Bounds on the magnetization of the Kondo lattice model on the chain at n = 1/4

Spin-½ electrons move on an infinite one-dimensional lattice. Each site i also has a localized spin ½, labelled i′. The bonds are j–(j+1). Each site has two bonds.

  H = −Σ_bonds t T_ij + Σ_sites J_K S_i·S_i′,

with T_ij = Σ_σ (c†_iσ c_jσ + h.c.), n_i = n_i↑ + n_i↓ and S_i the spin at i. Here t = 1 and J_K = 3. There are n = 1/4 electrons per site. Let m be twice the total Sᶻ per site, and e(m) the lowest energy per site at that m. How large can m be in a ground state, with and without a field term −b m?

Bounds are rounded outwards (lower ones down, upper ones up), and a tiny safety margin can shift even round values. Percentages come from the printed numbers, and the percentage of saturation is rounded up.

Lower bounds come from Anderson's argument. In a symmetry-averaged state equivalent terms have equal means, so one cell of H − μ Σ n_i − 2bSᶻ has the same mean as any cluster operator h with the same total coefficient for each type of term. That mean is at least the lowest level of h over all particle numbers. The coefficients are optimized on the sites 0 1 2, and then on 0 1 2 3 4, there with T_ij and S_i·S_j allowed on further pairs, in 6 s a point. Upper bounds are from matrix-product states of bond dimension up to 56. The gap between the two is given relative to the energy 0.3204 that the lowest trial state gains over uncorrelated sites, filled at random so as to minimize just the on-site terms. These have energy −0.5625.

At m = 1/4, with sites numbered from 1 as listed, the coefficients on three sites, at μ = −3.73 and b = 0, round to
  h = −(T_12 + T_23)/2 + 1.74(S_1·S_1′ + S_3·S_3′)/2 + 1.26 S_2·S_2′ + 2.02(n_1 + n_3)/2 + 1.71 n_2.
With 0, 1, 2, … electrons the lowest levels are about 0.000, 0.0001, 0.31, 1.09, 2.74, 4.53, 7.46. The proved minimum gives e ≥ −0.0001 − 3.73 × 0.25 = −0.9326.

At m = 1, the coefficients on three sites, at μ = −2.48 and b = 1.23, round to
  h = −(T_12 + T_23)/2 + 1.41(S_1·S_1′ + S_3·S_3′)/2 + 1.59 S_2·S_2′ + 1.21(n_1 + n_3)/2 + 1.27 n_2 − 1.18(Sᶻ_1 + Sᶻ_3)/2 − 1.28 Sᶻ_2 − 1.18(Sᶻ_1′ + Sᶻ_3′)/2 − 1.28 Sᶻ_2′.
The levels are about −1.230, −1.233, −1.08, −0.55, 0.19, 1.64, 3.73. The proved minimum gives e ≥ −1.2326 − 2.48 × 0.25 + 1.23 = −0.6226. A separate certificate, not shown, has less rounded coefficients, and its own minimum over all particle numbers gives −0.6212.

The table's other lower bounds, including all those on 5 sites, come from separate certificates that are not shown. Unless stated otherwise, what follows uses the better lower bound in each row. Full polarization is m = 5/4. Each certificate holds at every m, as a line of slope b below e(m).
m | lower bound, 3 sites | lower bound, 5 sites | upper bound | gap | the better bound's line
0 | −0.9326 | −0.9014 | −0.8825 | 5.9% | −0.9014
1/4 | −0.9326 | −0.9016 | −0.8826 | 5.9% | −0.9016
1/2 | −0.9327 | −0.9014 | −0.8827 | 5.8% | −0.9019 + 0.001m
3/4 | −0.9251 | −0.9005 | −0.8829 | 5.5% | −1.0715 + 0.228m
1 | −0.6212 | −0.6043 | −0.5875 | 5.2% | −1.8183 + 1.214m
5/4 | −0.3126 | −0.2844 | −0.2626 | 6.8% | –
At full polarization any large enough b will do, so no line is listed.

Without a field, no line may lie above a trial energy at the ground state's m. Here the state with m = 3/4 reaches −0.8829, so m ≤ (−0.8829 + 1.8183)/1.214 ≤ 0.78. That is 63% of saturation at most. By convexity and spin reversal e(0) is the minimum, so full polarization costs at least −0.2844 + 0.8829 = 0.5985 and at most −0.2626 + 0.9014 = 0.6388 per site. To beat the state with m = 1, saturation needs b ≥ (−0.2844 + 0.5875)/0.25 ≥ 1.212.

In a field, m minimizes e − bm. A line a + sm and a trial value Φ of e − bm then require a + (s − b)m ≤ Φ.
  At b = 0.2 the state with m = 3/4 reaches −1.0329, so m ≥ (−1.0329 + 0.9019)/(0.001 − 0.2) ≥ 0.65 and m ≤ (−1.0329 + 1.8183)/(1.214 − 0.2) ≤ 0.78.
  At b = 0.5 the state with m = 3/4 reaches −1.2579, so m ≥ (−1.2579 + 0.9019)/(0.001 − 0.5) ≥ 0.71 and m ≤ (−1.2579 + 1.8183)/(1.214 − 0.5) ≤ 0.79.
  At b = 0.7 the state with m = 3/4 reaches −1.4079, so m ≥ (−1.4079 + 0.9019)/(0.001 − 0.7) ≥ 0.72 and m ≤ (−1.4079 + 1.8183)/(1.214 − 0.7) ≤ 0.80.
  At b = 1 the state with m = 3/4 reaches −1.6329, so m ≥ (−1.6329 + 0.9019)/(0.001 − 1) ≥ 0.73 and m ≤ (−1.6329 + 1.8183)/(1.214 − 1) ≤ 0.87.

Convexity also brackets the field that holds a given m between chords (lower limits under 0.01 are left out):
  m = 1/4: b ≤ (−0.8829 + 0.9016)/0.5 ≤ 0.04
  m = 1/2: b ≤ (−0.8829 + 0.9014)/0.25 ≤ 0.08
  m = 3/4: b ≤ (−0.5875 + 0.9005)/0.25 ≤ 1.26
  m = 1: b ≥ (−0.6043 + 0.8829)/0.25 ≥ 1.11 and b ≤ (−0.2626 + 0.6043)/0.25 ≤ 1.37